The valence population of C in quartet LiC from density matrices under an energy cap

LiC has a bond of 1.88 Å, with z pointing from Li to C. Ĥ is the Coulomb Hamiltonian of 5 electrons (4 more are frozen) in 8 orbitals: 3σ² 4σ¹ 1π² of Hartree–Fock (ROHF) in cc-pVTZ, and the 4 virtual combinations closest to the ANO-RCC-MB space. Its rounded integrals define a finite-basis problem, not the continuum one. Energies are in mEh, with totals counted from E(ROHF) = −45.194 Eh. The spin-averaged Fock levels are 3σ −608 (81% on C), 4σ −56 (98% on C), 1π −39 (90% on C), 5σ 15 (99% on Li), 2π 126 (90% on Li) and 6σ 244 (80% on Li). Percentages are uncertified weights of orbitals on atoms and, below, of vectors in excitations i → a of the ROHF determinant (only the largest are listed).

ψ is the lowest of 144 ⁴A₂ states (in C₂v), and A is the valence population of C, the number of electrons in its atomic orbitals. Operators are projected on these states. Atomic orbitals are the valence ANO-RCC-MB functions, projected on the active orbitals and Löwdin-orthogonalized. Enclose ⟨A⟩ in ψ by semidefinite programs over the 352 elements of the spin-averaged one- and two-electron density matrices, given the electron number N, the spin S and an upper bound U on the energy. Only the mean of S² is imposed, which is weaker than working in the state of largest S_z. Bounds are rounded outwards. Widths are taken from the printed bounds; other table entries, intermediate steps and diagnostics use unrounded values.

The one-electron matrix of A has the rounded eigenvalues 0 (×4), 1 (×4). Filling the unrounded ones from either end with 4 up spins and 1 down spin gives A₋ = 0 ≤ A ≤ A₊ = 5. Shell by shell, ROHF gives 2×0.8132 (3σ) + 0.9772 (4σ) + 2×0.9037 (1π) ≈ 4.411. Every state has ⟨O†O⟩ ≥ 0 for O ~ aa (D), a†a† (Q) and a†a (G), and ⟨O†O + OO†⟩ ≥ 0 for aaa (T1) and a†aa (T2). For O ~ a†a that keep its spin and spatial symmetry, the eigenstate ψ also obeys 8 Brillouin equations ⟨[Ĥ, O]⟩ = 0 (B) and, being the lowest, stability, ⟨[O†, [Ĥ, O]]⟩ ≥ 0 (St). So ⟨A⟩ lies between the extremes of A over all density matrices that pass these tests and have ⟨Ĥ⟩ ≤ U; no gap is needed. With U = −13.54, from full CI, verified dual solutions give these intervals, whose widths are in units of 0.0802, the distance from ROHF's 4.4111 to the uncertified true 4.3309:
conditions | largest block | seconds | energy ≥ | ⟨A⟩ | width
D and occupations ≤ 2 | 16 | 0.33 | −613 | [2.26, A₊] | 34
DQ | 16 | 0.26 | −83 | [2.81, 4.58] | 22
DQG | 24 | 0.50 | −20.7 | [4.08, 4.47] | 4.9
DQG + B | 24 | 0.46 | −20.7 | [4.17, 4.38] | 2.6
DQG + T1 + T2 | 160 | 11 | −14.26 | [4.26, 4.39] | 1.6
DQG + T1 + T2 + B | 160 | 9.5 | −14.26 | [4.299, 4.351] | 0.65

B removes 46% of the DQG width. It cannot raise the energy bound, since the relaxed set is closed under orbital rotations. T1 and T2 take the distance from that bound to U from 7.16 to 0.72, for which a square-root law predicts a width of 0.39×√(0.72/7.16) ≈ 0.12; it is 0.13. Keeping occupations between 0 and 2, DQG + B gives [3.85, 4.39] without D, [4.04, 4.51] without Q and [2.87, 4.39] without G.

On states of this N and S, with the squares O†O sorted by O's spin, the DQG certificates read, with rounded multipliers, A − 4.08 ⪰ 0.0142(U − Ĥ) + squares, whose mean in ψ includes 63% from singlet G, 19% from triplet G and 11% from singlet D; and 4.47 − A ⪰ 0.0121(U − Ĥ) + squares, whose mean in ψ includes 46% from singlet G, 22% from triplet G and 18% from singlet Q. DQG's extreme one-electron density matrices (uncertified) differ most in:
element | of A | at the minimum | in ψ | at the maximum
1π–2π | 0.295 | −0.123 | −0.029 | 0.030
3σ–6σ | 0.386 | −0.060 | −0.019 | 0.052
4σ–5σ | 0.1 | −0.082 | −0.025 | 0.006
4σ–6σ | 0.099 | −0.032 | −0.002 | 0.015
The minimum has |⟨[Ĥ, O]⟩| = 110 for the rotation of 3σ into 6σ, and a violated doublet T2 condition, led by a†(4σ) a(4σ) a(3σ). The maximum has |⟨[Ĥ, O]⟩| = 120 for the rotation of 3σ into 6σ, and a violated doublet T2 condition, led by a†(3σ) a(4σ) a(3σ).

Looser caps give these intervals, beside the extremes over genuine states under the same cap:
cap U | all ⁴A₂ states (uncertified) | DQG | DQG + B | DQG + B + St
none | – | [A₋, A₊] | [0.05, 4.70] | [1.80, 4.53]
0 (ROHF) | [4.07, 4.56] | [3.94, 4.59] | [4.08, 4.42] | [4.08, 4.42]
−12.9 (CISD) | [4.28, 4.39] | [4.07, 4.48] | [4.16, 4.38] | [4.16, 4.38]
−13.54 (full CI) | [4.325, 4.337] | [4.08, 4.47] | [4.17, 4.38] | [4.17, 4.38]

Under the ROHF cap, DQG + B gives a narrower interval than perfect knowledge of which density matrices belong to states would. With no cap, B and St leave 55% of DQG's interval, and B alone 93%. The ROHF value, 4.4111, is first excluded by DQG + B, and DQG + T1 + T2 + B proves that correlation in this space lowers ⟨A⟩ by 0.060 to 0.113. The net charge on C, 4 − ⟨A⟩, lies in [−0.351, −0.299].